A ground-state mean from energy bounds: the Ising model in a tilted field on an open chain of four sites

Each site has a spin ½ with Pauli matrices X, Y, Z, and a string is a product of these. Enclose ⟨O⟩ in any ground state, for
  (a) H = −Z₁Z₂ − Z₂Z₃ − Z₃Z₄ − 3X₁ − 2X₂ − 2X₃ − 3X₄ − Z₁ − Z₂ − Z₃ − Z₄
    O = X₁ + X₂ + X₃ + X₄
  (b) H = −4Z₁Z₂ − Z₂Z₃ − 4Z₃Z₄ − X₁ − 4X₂ − 4X₃ − X₄ − Z₁ − Z₂ − Z₃ − Z₄
    O = Z₁ + Z₂ + Z₃ + Z₄
  (c) H = −3Z₁Z₂ + Z₂Z₃ − 3Z₃Z₄ − 5X₁ − 5X₂ − 5X₃ − 5X₄ − Z₁ − Z₂ − Z₃ − Z₄
    O = Z₁Z₂ − Z₂Z₃ + Z₃Z₄

Bounds are rounded outwards (lower ones down, upper ones up). Percentages come from the rounded numbers as printed.

(a) For an upper bound, take these blocks side by side (unnormalized, with Z = 1 on ↑):
  7|↑↑⟩ + 3|↑↓⟩ + 4|↓↑⟩ + 2|↓↓⟩ on sites 1 and 2, with ⟨X₁⟩ = 34/39, ⟨Z₁⟩ = 19/39, ⟨X₂⟩ = 29/39, ⟨Z₂⟩ = 2/3, ⟨Z₁Z₂⟩ = 14/39
  7|↑↑⟩ + 4|↑↓⟩ + 3|↓↑⟩ + 2|↓↓⟩ on sites 3 and 4, with ⟨X₃⟩ = 29/39, ⟨Z₃⟩ = 2/3, ⟨X₄⟩ = 34/39, ⟨Z₄⟩ = 19/39, ⟨Z₃Z₄⟩ = 14/39
A term's mean is the product of its parts' means in the blocks. This gives ⟨H⟩ = −14/39 − (2/3)·(2/3) − 14/39 − 3·(34/39) − 2·(29/39) − 2·(29/39) − 3·(34/39) − 19/39 − 2/3 − 2/3 − 19/39 = −1366/117 ≤ −11.6752.

If K = H + λO has ⟨K⟩ ≥ L in every state, then in a ground state λ⟨O⟩ is at least L minus the trial energy.

For λ = 1, K = −Z₁Z₂ − Z₂Z₃ − Z₃Z₄ − 2X₁ − X₂ − X₃ − 2X₄ − Z₁ − Z₂ − Z₃ − Z₄. On any set of mutually anticommuting strings P, Σ⟨P⟩² ≤ 1, because the operator Σ⟨P⟩P has the mean Σ⟨P⟩² and squares to that same number. These inequalities can be added with weights. The weighted sets
  5 × {X₁, Z₁}
  4 × {X₂, Z₂}
  5 × {Z₁Z₂, X₁}
  4 × {X₃, Z₃}
  2 × {Z₂Z₃, X₂}
  2 × {Z₂Z₃, X₃}
  5 × {X₄, Z₄}
  5 × {Z₃Z₄, X₄}
add up to 5⟨Z₁Z₂⟩² + 4⟨Z₂Z₃⟩² + 5⟨Z₃Z₄⟩² + 10⟨X₁⟩² + 6⟨X₂⟩² + 6⟨X₃⟩² + 10⟨X₄⟩² + 5⟨Z₁⟩² + 4⟨Z₂⟩² + 4⟨Z₃⟩² + 5⟨Z₄⟩² ≤ 32. By Cauchy–Schwarz, with each squared coupling divided by its coefficient in that sum,
  ⟨K⟩² ≤ 32·(1/5 + 1/4 + 1/5 + 4/10 + 1/6 + 1/6 + 4/10 + 1/5 + 1/4 + 1/4 + 1/5) = 1288/15,
so ⟨O⟩ ≥ (−√(1288/15) + 11.6752) ≥ 2.408.

For λ = −3, K = −Z₁Z₂ − Z₂Z₃ − Z₃Z₄ − 6X₁ − 5X₂ − 5X₃ − 6X₄ − Z₁ − Z₂ − Z₃ − Z₄. The weighted sets
  2 × {X₁, Z₁}
  2 × {X₂, Z₂}
  2 × {Z₁Z₂, X₁}
  2 × {X₃, Z₃}
  1 × {Z₂Z₃, X₂}
  1 × {Z₂Z₃, X₃}
  2 × {X₄, Z₄}
  2 × {Z₃Z₄, X₄}
add up to 2⟨Z₁Z₂⟩² + 2⟨Z₂Z₃⟩² + 2⟨Z₃Z₄⟩² + 4⟨X₁⟩² + 3⟨X₂⟩² + 3⟨X₃⟩² + 4⟨X₄⟩² + 2⟨Z₁⟩² + 2⟨Z₂⟩² + 2⟨Z₃⟩² + 2⟨Z₄⟩² ≤ 14. By Cauchy–Schwarz,
  ⟨K⟩² ≤ 14·(1/2 + 1/2 + 1/2 + 36/4 + 25/3 + 25/3 + 36/4 + 1/2 + 1/2 + 1/2 + 1/2) = 1603/3,
so ⟨O⟩ ≤ (√(1603/3) − 11.6752)/3 ≤ 3.814.

Hence 2.408 ≤ ⟨O⟩ ≤ 3.814, which is 18% of [−4, 4]. Numerically (uncertified) ⟨O⟩ ≈ 3.124.

(b) For an upper bound, take these blocks side by side:
  6|↑↑⟩ + 2|↑↓⟩ + |↓↑⟩ + |↓↓⟩ on sites 1 and 2, with ⟨X₁⟩ = 8/21, ⟨Z₁⟩ = 19/21, ⟨X₂⟩ = 13/21, ⟨Z₂⟩ = ⟨Z₁Z₂⟩ = 16/21
  6|↑↑⟩ + |↑↓⟩ + 2|↓↑⟩ + |↓↓⟩ on sites 3 and 4, with ⟨X₃⟩ = 13/21, ⟨Z₃⟩ = ⟨Z₃Z₄⟩ = 16/21, ⟨X₄⟩ = 8/21, ⟨Z₄⟩ = 19/21
This gives ⟨H⟩ = −4·(16/21) − (16/21)·(16/21) − 4·(16/21) − 8/21 − 4·(13/21) − 4·(13/21) − 8/21 − 19/21 − 16/21 − 16/21 − 19/21 = −6934/441 ≤ −15.7233.

For λ = 1, K = −4Z₁Z₂ − Z₂Z₃ − 4Z₃Z₄ − X₁ − 4X₂ − 4X₃ − X₄. The weighted sets
  2 × {Z₁Z₂, X₁}
  7 × {Z₁Z₂, X₂}
  1 × {Z₂Z₃, X₂}
  1 × {Z₂Z₃, X₃}
  7 × {Z₃Z₄, X₃}
  2 × {Z₃Z₄, X₄}
add up to 9⟨Z₁Z₂⟩² + 2⟨Z₂Z₃⟩² + 9⟨Z₃Z₄⟩² + 2⟨X₁⟩² + 8⟨X₂⟩² + 8⟨X₃⟩² + 2⟨X₄⟩² ≤ 20. By Cauchy–Schwarz,
  ⟨K⟩² ≤ 20·(16/9 + 1/2 + 16/9 + 1/2 + 16/8 + 16/8 + 1/2) = 1630/9,
so ⟨O⟩ ≥ (−√(1630/9) + 15.7233) ≥ 2.265.

For λ = −4, K = −4Z₁Z₂ − Z₂Z₃ − 4Z₃Z₄ − X₁ − 4X₂ − 4X₃ − X₄ − 5Z₁ − 5Z₂ − 5Z₃ − 5Z₄. The weighted sets
  5 × {X₁, Z₁}
  5 × {X₂, Z₂}
  4 × {Z₁Z₂, X₂}
  5 × {X₃, Z₃}
  1 × {Z₂Z₃, X₂}
  5 × {X₄, Z₄}
  4 × {Z₃Z₄, X₃}
add up to 4⟨Z₁Z₂⟩² + ⟨Z₂Z₃⟩² + 4⟨Z₃Z₄⟩² + 5⟨X₁⟩² + 10⟨X₂⟩² + 9⟨X₃⟩² + 5⟨X₄⟩² + 5⟨Z₁⟩² + 5⟨Z₂⟩² + 5⟨Z₃⟩² + 5⟨Z₄⟩² ≤ 29. By Cauchy–Schwarz,
  ⟨K⟩² ≤ 29·(16/4 + 1 + 16/4 + 1/5 + 16/10 + 16/9 + 1/5 + 25/5 + 25/5 + 25/5 + 25/5) = 8555/9,
so ⟨O⟩ ≤ (√(8555/9) − 15.7233)/4 ≤ 3.777.

Hence 2.265 ≤ ⟨O⟩ ≤ 3.777, which is 19% of [−4, 4]. Numerically ⟨O⟩ ≈ 3.477.

(c) For an upper bound, take these blocks side by side:
  5|↑↑⟩ + 3|↑↓⟩ + 3|↓↑⟩ + 3|↓↓⟩ on sites 1 and 2, with ⟨X₁⟩ = ⟨X₂⟩ = 12/13, ⟨Z₁⟩ = ⟨Z₂⟩ = ⟨Z₁Z₂⟩ = 4/13
  5|↑↑⟩ + 3|↑↓⟩ + 3|↓↑⟩ + 3|↓↓⟩ on sites 3 and 4, with ⟨X₃⟩ = ⟨X₄⟩ = 12/13, ⟨Z₃⟩ = ⟨Z₄⟩ = ⟨Z₃Z₄⟩ = 4/13
This gives ⟨H⟩ = −3·(4/13) + (4/13)·(4/13) − 3·(4/13) − 5·(12/13) − 5·(12/13) − 5·(12/13) − 5·(12/13) − 4/13 − 4/13 − 4/13 − 4/13 = −3624/169 ≤ −21.4437.

For λ = 3, K = −2Z₂Z₃ − 5X₁ − 5X₂ − 5X₃ − 5X₄ − Z₁ − Z₂ − Z₃ − Z₄. The weighted sets
  2 × {X₁, Z₁}
  1 × {X₂, Z₂}
  1 × {X₃, Z₃}
  1 × {Z₂Z₃, X₂}
  1 × {Z₂Z₃, X₃}
  2 × {X₄, Z₄}
add up to 2⟨Z₂Z₃⟩² + 2⟨X₁⟩² + 2⟨X₂⟩² + 2⟨X₃⟩² + 2⟨X₄⟩² + 2⟨Z₁⟩² + ⟨Z₂⟩² + ⟨Z₃⟩² + 2⟨Z₄⟩² ≤ 8. By Cauchy–Schwarz,
  ⟨K⟩² ≤ 8·(4/2 + 25/2 + 25/2 + 25/2 + 25/2 + 1/2 + 1 + 1 + 1/2) = 440,
so ⟨O⟩ ≥ (−√440 + 21.4437)/3 ≥ 0.155.

For λ = −4, K = −7Z₁Z₂ + 5Z₂Z₃ − 7Z₃Z₄ − 5X₁ − 5X₂ − 5X₃ − 5X₄ − Z₁ − Z₂ − Z₃ − Z₄. The weighted sets
  1 × {X₁, Z₁}
  1 × {X₂, Z₂}
  4 × {Z₁Z₂, X₁}
  2 × {Z₁Z₂, X₂}
  1 × {X₃, Z₃}
  2 × {Z₂Z₃, X₂}
  2 × {Z₂Z₃, X₃}
  1 × {X₄, Z₄}
  2 × {Z₃Z₄, X₃}
  4 × {Z₃Z₄, X₄}
add up to 6⟨Z₁Z₂⟩² + 4⟨Z₂Z₃⟩² + 6⟨Z₃Z₄⟩² + 5⟨X₁⟩² + 5⟨X₂⟩² + 5⟨X₃⟩² + 5⟨X₄⟩² + ⟨Z₁⟩² + ⟨Z₂⟩² + ⟨Z₃⟩² + ⟨Z₄⟩² ≤ 20. By Cauchy–Schwarz,
  ⟨K⟩² ≤ 20·(49/6 + 25/4 + 49/6 + 25/5 + 25/5 + 25/5 + 25/5 + 1 + 1 + 1 + 1) = 2795/3,
so ⟨O⟩ ≤ (√(2795/3) − 21.4437)/4 ≤ 2.270.

Hence 0.155 ≤ ⟨O⟩ ≤ 2.270, which is 35% of [−3, 3]. Numerically ⟨O⟩ ≈ 0.669.